The ground-state spin of Ni₁₅ as a triangle between two hexagons

All 15 sites are Ni²⁺ (s = 1). H = Σ J Sᵢ·Sⱼ over 24 bonds (model values, cm⁻¹):
J = 12 on 1–3, 1–5, 1–6, 2–3, 2–13, 3–5, 4–5, 4–14, 6–15, 7–9, 7–11, 7–12, 8–9, 8–13, 9–11, 10–11, 10–14, 12–15
J = −4 on 1–2, 3–4, 5–6, 7–8, 9–10, 11–12
Without diagonalizing, which total spin from 0 to 15 has the least energy E(S)? M is the total Sᶻ.

Bounds are rounded outwards (lower ones down, upper ones up) unless marked “about”. Differences and the percentage come from the printed bounds.

Lieb–Mattis fails on the loop 1–3–5–1, with its 3 antiferromagnetic bonds. A best collinear state turns 3, 4, 6, 9, 10, 12, 13 down and frustrates 1–5, 5–6, 7–11, 11–12, for an energy −240 + 2×32 = −176 and |M| = 1. A matrix-product state certifies E(0) ≤ −263.83. Any sector with a lower bound above that is out.

Split H − 24M into solvable pieces, whose minima add up to a lower bound. S(A) sums the spins on the sites A, and a ⊗ b → c gives the sizes of two spins and of their sum. M′ is a piece's own M:
  −4 S₁·S₂ is least at 1 ⊗ 1 → 2: 4×(−1) = −4; likewise S₃·S₄, S₅·S₆, S₇·S₈, S₉·S₁₀ and S₁₁·S₁₂
  12 S₁·S₆ − 12M′ is least at 1 ⊗ 1 → 0: 12×(−2) − 12×0 = −24; likewise S₂·S₃, S₄·S₅, S₇·S₁₂, S₈·S₉ and S₁₀·S₁₁
  12 S₂·S₁₃ − 12M′ is least at 1 ⊗ 1 → 0: 12×(−2) − 12×0 = −24; likewise S₄·S₁₄, S₆·S₁₅, S₈·S₁₃, S₁₀·S₁₄ and S₁₂·S₁₅
  6 S(1,3,5)² − 12M′ is least at spin 0: 6×0 − 12×0 = 0; likewise S(7,9,11)²
The pieces' fields total 2×12 = 24 on every site. Subtract the squares' s(s+1) terms, 72. The sum is −6×4 − 6×24 − 6×24 − 72 = −384, so at M = S, E(S) ≥ −384 + 24S. That reaches −263.83 at S ≈ 5.01, and excludes S ≥ 6.

A moment bound minimizes ⟨H⟩ requiring only ⟨O†O⟩ ≥ 0 for spin polynomials O of a given degree (at degree 3, scalars and vectors on connected sites), and that S² acts as S(S+1) in the moments used. Optimality adds two facts about a sector's lowest state: ⟨[H, Sᵢ·Sⱼ×Sₖ]⟩ = 0, and ⟨[O, [H, O]]⟩ ≥ 0 for O = Σ c Sᵢ·Sⱼ. Certified bounds on E(S) (costs are for S = 0), with a dash where one wasn't run:
S | multiplets | degree 1 (19 moments, <0.1 s) ≥ | degree 2 (962, 4 s) ≥ | + optimality (962, 4 s) ≥ | + degree 3 (3183, 26 s) ≥ | trial ≤
0 | 83,097 | −389.07 | −272.26 | −270.99 | −266.36 | −263.83
1 | 227,475 | −385.71 | −268.81 | −267.50 | −263.59 | −259.41
2 | 315,420 | −378.97 | −261.40 | – | – | –
3 | 334,425 | −368.85 | −249.93 | – | – | –
4 | 295,659 | −355.34 | −234.37 | – | – | –
5 | 224,796 | −338.43 | −214.73 | – | – | –
The spins not listed are already excluded.

Degree 1 removes none; degree 2 removes S = 2 to 5; optimality removes none; degree 3 removes S = 1. E(0) is enclosed to 2.53 cm⁻¹ (0.96% of 263.83). So the ground state has S = 0, and not the collinear 1. The lowest level of another spin lies between −263.59 + 263.83 = 0.24 and −259.41 + 266.36 = 6.95 cm⁻¹ higher. In H − hM, no higher spin crosses before h = 0.24 cm⁻¹, about 0.26 T at g = 2 (0.9337 cm⁻¹ per tesla).

Uncertified, symmetrized ⟨Sᵢ·Sⱼ⟩ at S = 0 in the last relaxation (trial state in brackets), for one bond of each symmetry class: 0.56 (0.57) on 1–2, −0.71 (−0.69) on 1–3, −1.40 (−1.40) on 1–6, −1.40 (−1.39) on 2–13.